The magnetization curve of a spin-(½, ½, 1) Heisenberg strip with three sites, one square and one pendant spin per cell

Each cell n ∈ ℤ has spins aₙ, bₙ and cₙ of lengths ½, ½ and 1 (ħ = 1), and

H = H₀ − h Sᶻ_total, with H₀ = Σₙ [aₙ·bₙ + aₙ·cₙ + cₙ·aₙ₊₂ + 1.5 aₙ·aₙ₊₁].

Bound M, the ground state's Sᶻ per cell, for h ≥ 0.

Bounds on energies, M and h are rounded outwards (lower ones down, upper ones up). Widths come from the printed bounds.

Let e(h) be the ground-state energy per cell. At h = 4.5, the translates of

K = 0.5 a₁·b₁ + 0.5 a₂·b₂ + 0.25 a₁·c₁ + 0.75 a₂·c₂ + c₁·a₃ + 0.75 a₁·a₂ + 0.75 a₂·a₃ − 0.75 aᶻ₁ − 2.25 aᶻ₂ − 1.5 aᶻ₃ − 2.25 bᶻ₁ − 2.25 bᶻ₂ − 3 cᶻ₁ − 1.5 cᶻ₂

add up to H. The lowest sectors of K begin at −6.853 for total Sᶻ = 3/2 (47 states), −7.822 for 5/2 (23), −7.87903 for 7/2 (7) and −7.375 for 9/2 (1). So e(4.5) ≥ −7.880.

Below, L ≤ e comes in the same way from clusters of up to ten spins, with optimized weights. These are separate certificates, which are not printed, and L(4.5) = −7.769 improves on the bound from K. A matrix-product state with ⟨H₀⟩ ≤ ε and magnetization m (both rounded safely) gives e ≤ U = ε − hm, rounded up. Reversing all spins shows that M ≥ 0 for h > 0. A ground state at h is a trial state at h′, so (h′ − h)M ≤ U(h) − L(h′), and the best h′ on each side gives the last column. A cluster certificate proves M = 2 for h > 5.950.

h | ε | m | U | L | proved M
0 | −2.0315 | 0 | −2.0315 | −2.096 | within ±0.72
0.5 | −1.8546 | 0.872 | −2.2906 | −2.388 | 0.38 to 1.20
1 | −1.705 | 1.0829 | −2.7879 | −2.894 | 0.79 to 1.31
1.5 | −1.5478 | 1.2102 | −3.3631 | −3.483 | 0.97 to 1.40
2 | −1.3802 | 1.3064 | −3.993 | −4.094 | 1.09 to 1.49
2.5 | −1.1928 | 1.3899 | −4.6675 | −4.758 | 1.18 to 1.54
3 | −0.9916 | 1.4632 | −5.3812 | −5.485 | 1.28 to 1.60
3.5 | −0.7858 | 1.5266 | −6.1289 | −6.227 | 1.37 to 1.65
4 | −0.5627 | 1.5861 | −6.9071 | −6.976 | 1.43 to 1.72
4.5 | −0.3025 | 1.6473 | −7.7153 | −7.769 | 1.48 to 1.78
5 | 0.0228 | 1.7157 | −8.5557 | −8.618 | 1.57 to 1.82
5.5 | 0.4832 | 1.8032 | −9.4344 | −9.49 | 1.66 to 1.89
6 | 1.625 | 2 | −10.375 | −10.375 | 2

The trial magnetization rises at every step of this grid until it saturates.

At h = 3, the rows 2 and 4.5 give (−4.094 + 5.3812)/1 ≤ M ≤ (−5.3812 + 7.769)/1.5. That interval depends on the cluster (a run of sites in the order a₁, b₁, c₁, a₂, …) as follows. The row a₁…a₃ beats the −7.880 of K on the same cluster, because K has simple weights in place of the optimal ones.

best of up to three clusters of each length, by the sum of both L | L(2) | L(4.5) | M(3) | width, as a part of saturation | time
c₁…a₃ | −4.362 | −8.104 | 1.01 to 1.82 | 41% | 0.06 s
c₁…b₃ | −4.35 | −8.1 | 1.03 to 1.82 | 40% | 0.07 s
a₁…a₃ | −4.246 | −7.874 | 1.13 to 1.67 | 27% | 0.2 s
c₁…a₄ | −4.156 | −7.86 | 1.22 to 1.66 | 22% | 0.2 s
c₁…b₄ | −4.152 | −7.859 | 1.22 to 1.66 | 22% | 0.6 s
first table (up to 10 spins) | −4.094 | −7.769 | 1.28 to 1.60 | 16% | 2 s

The rounded table can't prove an exactly flat plateau, but it limits how wide one can be. A state of magnetization M has ⟨H₀⟩ ≥ L + hM for every row of the first table. To be a ground state it must lie at or below every trial energy, which is possible only between the fields listed here for chosen values of M.

M | ⟨H₀⟩ ≥ | lowest h | highest h
0 | −2.096 | 0 | (−1.8546 + 2.096)/0.872 ≤ 0.28
1 | −1.888 | (−1.888 + 2.0315)/1 ≥ 0.14 | (−1.5478 + 1.888)/(1.2102 − 1) ≤ 1.62